Casimir bounds for Fe₇ as a sulfide-bridged vertex-sharing double cubane

Sites 1, 2, 3, 5, 6, 7 are Fe²⁺ (s = 2); site 4 is Fe³⁺ (s = 5/2). H = Σ J Sᵢ·Sⱼ over 12 bonds (model values, cm⁻¹):
J = 150 on 1–4, 2–4, 3–4, 4–5, 4–6, 4–7
J = 50 on 1–2, 1–3, 2–3, 5–6, 5–7, 6–7
Bound E₀, the lowest of its 93,750 energies, by splitting H into solvable pieces.

Bounds are rounded outwards (lower ones down, upper ones up). Gaps come from the printed bounds.

If H is a sum of pieces, E₀ is at least the sum of their lowest eigenvalues. S(A) sums the spins on the sites A, so S(A)² = Σ s(s+1) + 2Σ Sᵢ·Sⱼ. Two such spins of sizes a and b, coupled to c (written a ⊗ b → c), have S(A)·S(B) = [c(c+1) − a(a+1) − b(b+1)]/2. Images are under the 72 symmetries generated by (2 3), (6 7), (5 6), (1 2) and (1 5)(2 6)(3 7).

Minimizing each bond, E₀ ≥ −6×50×2×(2 + 1) − 6×150×2×(5/2 + 1) = −8100. That would need S₄·S(1,2,3,5,6,7) = −6×7 = −42, below its minimum −32.5.

A star is a site with some of its neighbours. A linear program shares the couplings among stars:
  125 S₄·S(1,2,3,5,6,7) ≥ −125×(5/2)×(12 + 1) = −4062.5
  25 S₁·S(2,3,4) ≥ −25×2×(13/2 + 1) = −375; likewise S₂·S(1,3,4), S₃·S(1,2,4), S₅·S(4,6,7), S₆·S(4,5,7) and S₇·S(4,5,6)
Pairs in several pieces get their full J: 2×25 = 50 on 1–2; 125 + 25 = 150 on 1–4 (and pairs equivalent by symmetry). So E₀ ≥ −4062.5 − 6×375 = −6312.5. No weights do better: ⟨Sᵢ·Sⱼ⟩ = −115/24 on 1–2, 1–3, 2–3, 5–6, 5–7, 6–7; −65/12 on 1–4, 2–4, 3–4, 4–5, 4–6, 4–7 obeys all such inequalities at this energy. But it makes S(1,2,3,4)² = 26.75 + 2×(−3×115/24 − 3×65/12) = −34.5, below its minimum 0.75.

Adding triangles and tetrahedra:
  100 S₄·S(1,2,3,5,6,7) ≥ −100×(5/2)×(12 + 1) = −3250
  25 S(1,2,3,4)² ≥ 25×(1/2)×(3/2) = 18.75; likewise S(4,5,6,7)²
Pairs in several pieces get their full J: 100 + 50 = 150 on 1–4 (and pairs equivalent by symmetry). Subtract the squares' s(s+1) terms, 50×8.75 + 150×6 = 1337.5. So E₀ ≥ −3250 + 2×18.75 − 1337.5 = −4550. Bicliques such as S(1,2)·S(3,4) gain nothing.

S(A)², S(B)² and S(A)·S(B) commute, so mixed pieces are solvable too, bonded or not:
  150 S₄·S(1,2,3,5,6,7) + 15 S(1,2,3,5,6,7)² is least at 5/2 ⊗ 12 → 19/2: 150×(−32.5) + 15×156 = −2535
  −30 S(1,2,3)·S(5,6,7) + 10 S(1,2,3)² + 10 S(5,6,7)² is least at 6 ⊗ 6 → 12: −30×36 + 10×42 + 10×42 = −240
Pairs in several pieces get their full J: 30 + 20 = 50 on 1–2; 30 − 30 = 0 on 1–5. Subtract the squares' s(s+1) terms, 150×6 = 900. So E₀ ≥ −2535 − 240 − 900 = −3675.

Any state's mean energy bounds E₀ from above. A collinear state with 4 down frustrates 1–2, 1–3, 2–3, 5–6, 5–7, 6–7 and gives −6×750 + 6×200 = −3300. In a coupled state Sᵢ acts as gᵢS(A) (projection theorem), with g = 1 at first. Joining A to B adds the energy K times the product S(A)·S(B), where K = Σ J gᵢgⱼ over the bonds between them:
  Align S(1,2,3,5,6,7) to 12: g = 1/6, inner bonds 6×50×4 = 1200.
  S(1,2,3,5,6,7) with S₄, 12 ⊗ 5/2 → 19/2: product (99.75 − 156 − 8.75)/2 = −32.5, K = 6×150×(1/6) = 150, energy −4875.
So E₀ ≤ 1200 − 4875 = −3675, with S = 19/2.

method | certified E₀ | relative gap to −3675.0
12 bonds | ≥ −8100.0 | 120%
+ 81 stars | ≥ −6312.5 | 72%
+ 10 triangles and tetrahedra | ≥ −4550.0 | 24%
+ 6 bicliques | ≥ −4550.0 | 24%
2 pieces as above | ≥ −3675.0 | 0
SDP, ⟨O†O⟩ ≥ 0 for O linear in the spins (3 moments, <0.1 s) | ≥ −4721.2 | 28%
SDP, O quadratic (19 moments, <0.1 s) | ≥ −3675.01 | <0.001%
collinear | ≤ −3300.0 | 10%
coupled | ≤ −3675.0 | 0

The bounds meet: E₀ = −3675 cm⁻¹ exactly, and the coupled state minimizes every piece of the last split at once.